Hydrogen in a hard sphere with an electric field

In atomic units and without spin, H = ½p² − 1/r + 2z in the continuum ball r < 2, with ψ = 0 at its wall. Enclose E, the lowest level with L_z = 1. Levels are counted within that sector.

Bounds are rounded outwards (lower ones and floors down, upper ones up). Gaps come from the printed numbers.

Split off U = 2z, which is at least −4 in the ball. The rest separates, and local energies bound its first levels:
level | orbital | at least | with U = −4
1 | 2p | 1.576 | −2.424
2 | 3d | 3.327 | −0.673
3 | 4f | 5.342 | 1.342
4 | 3p | 6.269 | 2.269
5 | 5g | 7.646 | 3.646

Try f = r(2 − r)Y(1, 1), where Y(ℓ, m) are normalized spherical harmonics with Condon–Shortley signs.
  zY(1, 1) = r[(√5/5)Y(2, 1)], and ⟨r⟩ = 5/4.
With ⟨½p²⟩ = 21/8 and ⟨1/r⟩ = 7/8, E ≤ 2.625 − 0.875 ≤ 1.750, and the variance is 3.521. Temple's bound E ≥ ⟨H⟩ − variance/(ρ − ⟨H⟩) needs a floor ρ under level 2 but above ⟨H⟩, and −0.673 is too low.

To raise it, replace U by sU − 4(1 − s), so that every level rises with s. A floor ρ for one level then stays valid at larger s. There, each negative root of (H − ρ)v = μ(H − ρ)²v in a basis gives a floor ρ + 1/μ for one of the levels below (Lehmann). With 105 polynomials, and each s chosen beforehand from their Ritz values:
s | floor used | new floors, from level 1 | seconds, given the matrices
0.3 | 3.646 for level 5 | −1.282, 0.508, 2.535, 3.450 | 0.005
0.5 | 3.450 for level 4 | −0.581, 1.272, 3.322 | 0.005
1 | 3.322 for level 3 | 0.985, 3.096 | 0.005
With ρ = 3.096 as the floor for level 2, the single function f gives E ≥ 1.7500 − 3.521/1.346 ≥ −0.9. Three orthogonal functions, each normalized, do better:
function | row of H | row of H² | coefficient
r(2 − r)Y(1, 1) | 1.750, 0.968, 1.155 | 6.583, 15.531, 6.928 | 10
r(2 − r)(r − 5/4)Y(1, 1) | 0.968, 7.050, 0.537 | 15.531, 85.415, 8.944 | −2
r²(2 − r)Y(2, 1) | 1.155, 0.537, 3.750 | 6.928, 8.944, 26.141 | −1
That mixture has ⟨H⟩ ≈ 147.278/105 ≈ 1.403, ⟨H²⟩ ≈ 302.077/105 ≈ 2.877 and variance 0.909, so 0.86 ≤ E ≤ 1.41.

Lehmann's lower bound is Temple's for the best mixture. Here it and Ritz's upper bound use polynomials in r, x, y and z that vanish at the wall, and Δ ≈ 2.11 is the distance to level 2.
degree | functions | Lehmann from 3.096 | Ritz | gap/Δ | seconds, given the matrices
2 | 1 | −0.9 | 1.8 | 1.3 | 0.003
3 | 3 | 0.87 | 1.15 | 0.13 | 0.004
4 | 6 | 0.977 | 1.009 | 0.015 | 0.004
5 | 10 | 0.9843 | 0.9877 | 0.0016 | 0.004
6 | 15 | 0.98566 | 0.98593 | 1.3e-4 | 0.004
8 | 28 | 0.9858095 | 0.9858137 | 2.0e-6 | 0.004
10 | 45 | 0.9858134205 | 0.9858134285 | 3.8e-9 | 0.005
The first floor, −0.673, is below E itself.

The best function has ⟨z⟩ ≈ −0.549 (f has 0), and its largest weights are 0.7461 on Y(1, 1), 0.2305 on Y(2, 1), 0.0223 on Y(3, 1), 0.0010 on Y(4, 1) and 2.5e-5 on Y(5, 1) (uncertified).

Scaling the applied field:
factor | steps in s | level 2's floor before | after | lower | upper
0.1 | 1 | 2.927 | 3.325 | 1.56962 | 1.56963
0.3 | 1 | 2.127 | 3.308 | 1.51887 | 1.51888
0.7 | 2 | 0.527 | 3.217 | 1.27553 | 1.27554
1 | 3 | −0.673 | 3.096 | 0.98581 | 0.98582
1.3 | 4 | −1.873 | 2.927 | 0.62174 | 0.62176